Blume–Capel model on the square lattice, with J₁, J₂, J₃, J₄, h and D

The infinite square lattice consists of the integer points (x, y), with metric R² = x² + y². Each site has a spin S = 0 or ±1, and H = Σ J SᵢSⱼ + Σ D Sᵢ² − Σ h Sᵢ, counting each pair once, with couplings labelled by symmetry class.

class | R² | example | pairs per site
1 | 1 | (0,0) to (1,0) | 2
2 | 2 | (0,0) to (1,1) | 2
3 | 4 | (0,0) to (2,0) | 2
4 | 5 | (0,0) to (2,1) | 4

Bound the ground-state energy per site, E₀, for (J₁, J₂, J₃, J₄, h, D) = (3, 1, 1, −1, 1, −1), (3, 2, 1, 1, 16, 5) and (10, 3, 2, 4, 60, 11).

With spatial averages M = ⟨S⟩, Q = ⟨S²⟩ and C = ⟨SᵢSⱼ⟩, the energy per site is E = 2J₁C₁ + 2J₂C₂ + 2J₃C₃ + 4J₄C₄ − hM + DQ. An inequality that holds in every state of a small cluster can be averaged over all the cluster's symmetry images. That makes it a linear constraint on these moments in any configuration, periodic or not. Below, a, b, c, … are the values on a cluster's sites, in order, and brackets give the classes of their pairs. Each step adds a constraint that the last optimum violates, and minimizes E again. The steps were picked from a wider search, with the final certificate known.

For (3, 1, 1, −1, 1, −1), E = −M − Q + 6C₁ + 2C₂ + 2C₃ − 4C₄. Term by term, E ≥ −16 at the moments (M, Q, C₁, C₂, C₃, C₄) = (1, 1, −1, −1, −1, 1).
On the pair a (0,0), b (2,0) [in class 3], the integer N = a+b has ⟨N⟩ = 2M and ⟨N²⟩ = 2Q + 2C₃, so N(N−1) ≥ 0 gives L₁ = −M + Q + C₃ ≥ 0. It was −1 at the last optimum; now linear programming gives E ≥ −15 at (0, 1, −1, −1, −1, 1).
On the triangle a (0,0), b (2,1), c (1,2) [bc in class 2; ab, ac in 4], −ab − ac + bc ≥ −1 in all 3³ states, so L₂ = 1 + C₂ − 2C₄ ≥ 0. It was −2; now E ≥ −11 at (0, 1, −1, −1, −1, 0).
On (0,0), (1,0), (2,0) [ab, bc in 1; ac in 3], ab + ac + bc ≥ −1 in all 3³ states, so L₃ = 1 + 2C₁ + C₃ ≥ 0. It was −2; now E ≥ −8 at (1, 1, −1, −1, 1, 0).
On the square a (0,0), b (1,0), c (0,1), d (1,1) [ab, ac, bd, cd in 1; ad, bc in 2], N = a+b+c+d has ⟨N⟩ = 4M and ⟨N²⟩ = 4Q + 8C₁ + 4C₂, so N(N−1) ≥ 0 gives L₄ = −M + Q + 2C₁ + C₂ ≥ 0. It was −3; now E ≥ −7 at (1, 1, −1/2, 1, 0, 1).
On the sites of L₁, −a − b + ab ≥ −1 in all 3² states, so L₅ = 1 − 2M + C₃ ≥ 0. It was −1, but (2/3, 1, −2/3, 1, 1/3, 1) still reaches −7.
On (0,0), (1,0), (2,1) [ab in 1; bc in 2; ac in 4], ab − ac − bc ≥ −1 in all 3³ states, so L₆ = 1 + C₁ − C₂ − C₄ ≥ 0. It was −5/3; now E ≥ −67/11 at (4/11, 1, −4/11, 1/11, −3/11, 6/11).
On (0,0), (2,0), (1,2) [ab in 3; ac, bc in 4], ab − ac − bc ≥ −1 in all 3³ states, so L₇ = 1 + C₃ − 2C₄ ≥ 0. It was −4/11; now E ≥ −6 at (0, 1, −1/2, 0, 0, 1/2).
The certificate is E + 6 = (3/2)L₂ + (7/4)L₃ + L₄ + (1/2)L₆ + (1/4)L₇ + 2(1 − Q), in which no term is negative. From above, a search of periodic cells suggests S = −1 where 2x + y ≡ 0, 1 mod 4; otherwise S = +1 (4-site cell). Per cell SᵢSⱼ sums to −4 over 8, 0 over 8, 0 over 8 and 8 over 16 pairs, which matches the optimum, so E₀ = −6.
Relative to the ordering energy (a uniformly random configuration’s energy minus this one’s), −2/3 + 6 = 16/3, the gap went 188%, 169%, 94%, 38%, 19%, 19%, 1.7%, 0, and dropping one constraint reopens it to 28% (L₂), 38% (L₃), 38% (L₄), 19% (L₆) or 1.7% (L₇). As M = L₂ + L₃ − L₄ − L₇ − (1 − Q), any configuration within ε of E₀ has −4ε ≤ M ≤ (2/3)ε.

For (3, 2, 1, 1, 16, 5), E = −16M + 5Q + 6C₁ + 4C₂ + 2C₃ + 4C₄. With L₁ to L₇, E ≥ −16 at (1, 0, 1, −1, 1, −1).
On (0,0), (a)(a−1) ≥ 0 gives L₈ = −M + Q ≥ 0. It was −1; now E ≥ −14 at (1, 1, 1/2, −1, 1, −1).
On (0,0), (2,1) [in class 4], (a+b)(a+b−1) ≥ 0 gives L₉ = −M + Q + C₄ ≥ 0. It was −1; now E ≥ −10 at (1, 1, 1/2, −1, 1, 0).
On (0,0), (1,1) [in class 2], (a+b)(a+b−1) ≥ 0 gives L₁₀ = −M + Q + C₂ ≥ 0. It was −1; now E ≥ −9 at (1, 1, 0, 0, 1, 0).
On a (0,0), b (2,0), c (0,1), d (1,2) [ac in 1; cd in 2; ab in 3; ad, bc, bd in 4], N = a+b+c+d has ⟨N⟩ = 4M and ⟨N²⟩ = 4Q + 2C₁ + 2C₂ + 2C₃ + 6C₄, so (N−1)(N−2) ≥ 0 gives L₁₁ = 1 − 6M + 2Q + C₁ + C₂ + C₃ + 3C₄ ≥ 0. It was −2; now E ≥ −25/4 at (1, 1, −1/8, 1/4, 1, 5/8).
On (0,0), (1,0) [in class 1], (a+b)(a+b−1) ≥ 0 gives L₁₂ = −M + Q + C₁ ≥ 0. It was −1/8; now E ≥ −89/15 at (14/15, 1, −1/15, 1/15, 1, 8/15).
On a (1,−1), b (0,0), c (1,0), d (2,0), e (0,1), f (2,1) [ac, bc, be, cd, df in 1; ab, ad, ce, cf in 2; bd, ef in 3; ae, af, bf, de in 4], N = a+b+c+d+e+f has ⟨N⟩ = 6M and ⟨N²⟩ = 6Q + 10C₁ + 8C₂ + 4C₃ + 8C₄, so (N−2)(N−3) ≥ 0 gives L₁₃ = 3 − 15M + 3Q + 5C₁ + 4C₂ + 2C₃ + 4C₄ ≥ 0. It was −59/15; now E ≥ −11/4 at (1/4, 1/4, 0, 0, 0, 0).
On a (0,−1), b (−1,0), c (0,0), d (1,0), e (0,1), f (1,1), add these lines, whose means follow the arrows:
  −3(a + b + d + e) − 5(c + f) → −22M
  2(c² + f²) + a² + b² + d² + e² → 8Q
  2(ac + bc + cd + ce + df + ef) → 12C₁
  3cf + ab + ad + be + de → 7C₂
  ae + bd → 2C₃
  2(af + bf) → 4C₄
Over 3⁶ states the least sum is −3, so L₁₄ = 3 − 22M + 8Q + 12C₁ + 7C₂ + 2C₃ + 4C₄ ≥ 0. It was −1/2; now E ≥ −117/44 at (15/44, 15/44, 0, 5/22, 0, 1/22).
On a (−1,0), b (0,0), c (1,0), d (0,2) [ab, bc in 1; ac, bd in 3; ad, cd in 4], N = a+b+c+d has ⟨N⟩ = 4M and ⟨N²⟩ = 4Q + 4C₁ + 4C₃ + 4C₄, so (N−1)(N−2) ≥ 0 gives L₁₅ = 1 − 6M + 2Q + 2C₁ + 2C₃ + 2C₄ ≥ 0. It was −3/11; now E ≥ −21/8 at (3/8, 3/8, 0, 1/4, 1/4, 0).
The certificate is E + 21/8 = (3/4)L₈ + (1/4)L₁₁ + (1/2)L₁₃ + (1/4)L₁₄ + (1/8)L₁₅. Take S = +1 at (0,0), (1,1), (1,3); otherwise S = 0, with periods (2,2), (2,−2) (8-site 2√2×2√2 cell). Per cell SᵢSⱼ sums to 0 over 16, 4 over 16, 4 over 16 and 0 over 32 pairs, which matches the optimum, so E₀ = −21/8.
Relative to the ordering energy, 10/3 + 21/8 = 143/24, the gap went 224%, 191%, 124%, 107%, 61%, 56%, 2.1%, 0.57%, 0, and dropping one constraint reopens it to 2.1% (L₈), 0.23% (L₁₁), 16% (L₁₃), 2.1% (L₁₄) or 0.57% (L₁₅). The simpler choice of S = +1 where x + y ≡ 0 mod 2; otherwise S = 0 (2-site √2×√2 cell) has moments (1/2, 1/2, 0, 1/2, 1/2, 0), so the certificate's nonzero term is L₁₄ = 1/2, and it lies (1/4)·(1/2) = 1/8 above the lower bound.

For (10, 3, 2, 4, 60, 11), E = −60M + 11Q + 20C₁ + 6C₂ + 4C₃ + 16C₄. With L₁ to L₁₅, E ≥ −27 at (1, 1, 1/3, 1, 1, 1/3).
On the sites of L₉, −a − b + ab ≥ −1 in all 3² states, so L₁₆ = 1 − 2M + C₄ ≥ 0. It was −2/3; now E ≥ −87/4 at (3/4, 3/4, 0, 1/2, 1, 1/2).
On the sites of L₁₂, −a − b + ab ≥ −1 in all 3² states, so L₁₇ = 1 − 2M + C₁ ≥ 0. It was −1/2; now E ≥ −79/4 at (1/4, 3/4, −1/2, 1/2, 1/2, −1/2).
On the sites of L₁₄, add:
  −7(a + b + d + e) − 15(c + f) → −58M
  5(c² + f²) + a² + b² + d² + e² → 14Q
  5(ac + bc + cd + ce + df + ef) → 30C₁
  10cf + 2(ab + ad + be + de) → 18C₂
  2(ae + bd) → 4C₃
  5(af + bf) → 10C₄
Over 3⁶ states the least sum is −12, so L₁₈ = 6 − 29M + 7Q + 15C₁ + 9C₂ + 2C₃ + 5C₄ ≥ 0. It was −1/2; now E ≥ −157/8 at (3/8, 5/8, −1/4, 1/2, 1/2, −1/4).
The certificate is E + 157/8 = (77/16)L₁₂ + (15/16)L₁₃ + (13/16)L₁₅ + (75/8)L₁₆ + (41/8)L₁₇ + (1/4)L₁₈. Take S = −1 at (0,0); S = 0 at (1,1), (0,2), (1,3); otherwise S = +1, with periods (2,2), (2,−2) (8-site 2√2×2√2 cell). Per cell SᵢSⱼ sums to −4 over 16, 8 over 16, 8 over 16 and −8 over 32 pairs, which matches the optimum, so E₀ = −157/8.
Relative to the ordering energy, 22/3 + 157/8 = 647/24, the gap went 27%, 7.9%, 0.46%, 0, and dropping one constraint reopens it to 0.066% (L₁₃), 2.6% (L₁₆), 6.3% (L₁₇) or 0.46% (L₁₈). Dropping just L₁₂ or L₁₅ costs nothing. As M = 3/8 − (11/16)L₁₂ − (9/16)L₁₃ + (5/16)L₁₅ + (3/8)L₁₆ − (7/8)L₁₇ + (1/4)L₁₈, any configuration within ε of E₀ has 3/8 − (3/5)ε ≤ M ≤ 3/8 + ε.

The searches whose results were kept took 0.6 s.